Sum-rule bounds on the Van Vleck susceptibility of HNSe

HNSe lies in the yz plane, with z pointing from N to Se and H on the +y side. It has N–H = 1.03 Å, N–Se = 1.72 Å and ∠HNSe = 108°. Ĥ is the Coulomb Hamiltonian of 8 electrons (34 more are frozen) in 8 orbitals: 14a′² 15a′² 5a″² 16a′² of Hartree–Fock (RHF) in aug-cc-pVDZ, and the 4 virtual combinations spanning their coupled response to a magnetic field along x. Its rounded integrals define a finite-basis problem, not the continuum one. Energies are in Eh, with totals counted from E(RHF) = −2454.767 Eh. The Fock levels are 14a′ −0.616 (55% on N), 15a′ −0.508 (61% on N), 5a″ −0.438 (51% on Se), 16a′ −0.341 (86% on Se), v₁ 0.154, v₂ 0.508, v₃ 0.776 and v₄ 0.828. Percentages are uncertified weights of orbitals on atoms and, below, of vectors in excitations i → a of the RHF determinant (only the largest are listed).

ψ is the lowest of 924 ¹A′ states (in Cs). An excited state n, at ω above it, has strength s = |⟨n|L_x|ψ⟩|², with the electrons' angular momentum taken about the centre of nuclear charge. Bound ξ_xx = ½Σs/ω in atomic units, from the sums m_k = Σsωᵏ, which are expectation values in ψ, and a sharp floor under ω. Bounds are rounded outwards. Widths are taken from the printed bounds; other table entries, intermediate steps and diagnostics use unrounded values.

L_x takes ψ into 923 excited ¹A′ states, as 37% 14a′ → v₂, 19% 15a′ → v₄ and 14% 5a″ → v₃. The lowest (98% 16a′ → v₁) has ω ≥ Δ = 0.243. Both ψ and Δ come from an untimed diagonalization, and are then verified. The sums are m₀ = 15.5077, m₁ = 12.9780, m₂ = 12.1811 and m₃ = 12.1023. Putting every ω at Δ gives Unsöld's ξ_xx ≤ ½m₀/Δ = 7.7539/0.243 ≈ 32.0. The mean is a₁ = m₁/m₀ = 0.83687, so by convexity ξ_xx ≥ 7.7539/0.83687 ≈ 9.26. With the variance b₁² = m₂/m₀ − a₁² ≈ 0.08513, the worst case is a 2×2 matrix with elements a₁, b₁ and a* that has one level at Δ. That needs a* = 0.243 + 0.08513/(0.83687 − 0.243) ≈ 0.3863, so ξ_xx ≤ 7.7539/(0.83687 − 0.08513/0.3863) ≈ 12.58. From m₃ the true element is a₂ ≈ 0.6086, and 7.7539/(0.83687 − 0.08513/0.6086) ≈ 11.12 is a lower bound again. In general the sums through m_2k fix k Lanczos steps, and ξ_xx = ½m₀/(a₁ − b₁²/(a₂ − b₂²/…)). As the derivatives of 1/ω alternate in sign, this is too low when cut off after a_k (Gauss), and too high when closed by the a* that puts a pole at Δ (Radau):
k | a_k | b_k | a* | ξ_xx ≥ | ≤ | width/middle
1 | 0.8369 | 0.2918 | 0.3863 | 9.26 | 12.58 | 30%
2 | 0.6086 | 0.3820 | 0.8996 | 11.12 | 12.01 | 7.7%
3 | 1.416 | 0.7452 | 1.319 | 11.59 | 11.89 | 2.6%
4 | 1.748 | 0.7891 | 1.695 | 11.785 | 11.863 | 0.66%
5 | 2.105 | 0.6993 | 1.438 | 11.843 | 11.859 | 0.14%
6 | 2.161 | 1.046 | 1.756 | 11.8526 | 11.8574 | 0.040%
7 | 2.715 | 1.207 | 1.763 | 11.8552 | 11.8569 | 0.014%

The 7 steps take 3 ms. At k = 2, Gauss puts the rounded strengths 4.93 at 0.409 and 10.58 at 1.036, and Radau 2.37 at 0.243, 10.23 at 0.859 and 2.91 at 1.243. The uncertified spectrum's main lines are 2.08 at 0.244 (98% 16a′ → v₁), 1.51 at 0.575 (88% 16a′ → v₂) and 5.08 at 1.057 (59% 15a′ → v₄). Radau's pole at Δ gives 41% of its bound, and the real level 36% of ξ_xx. The upper side has 16% of the unrounded slack.

For comparison, coupled Hartree–Fock with all electrons and all of aug-cc-pVDZ gives ξ_xx = 14.8 (uncertified).

Changing N–H from 1.03 Å, with new orbitals:
N–H | Δ | m₀ | a₁ | b₁ | ξ_xx at k = 1 | at k = 7
0.90 Å | 0.252 | 15.45 | 0.8821 | 0.272 | [8.75, 11.33] | [10.8526, 10.8535]
1.20 Å | 0.229 | 15.24 | 0.7848 | 0.332 | [9.70, 14.47] | [13.2346, 13.2380]
1.40 Å | 0.209 | 14.33 | 0.7145 | 0.368 | [10.0, 16.7] | [14.7697, 14.7766]
1.60 Å | 0.190 | 13.29 | 0.6332 | 0.353 | [10.4, 18.1] | [16.036, 16.047]

So ξ_xx rises at each step from 0.90 Å to 1.60 Å.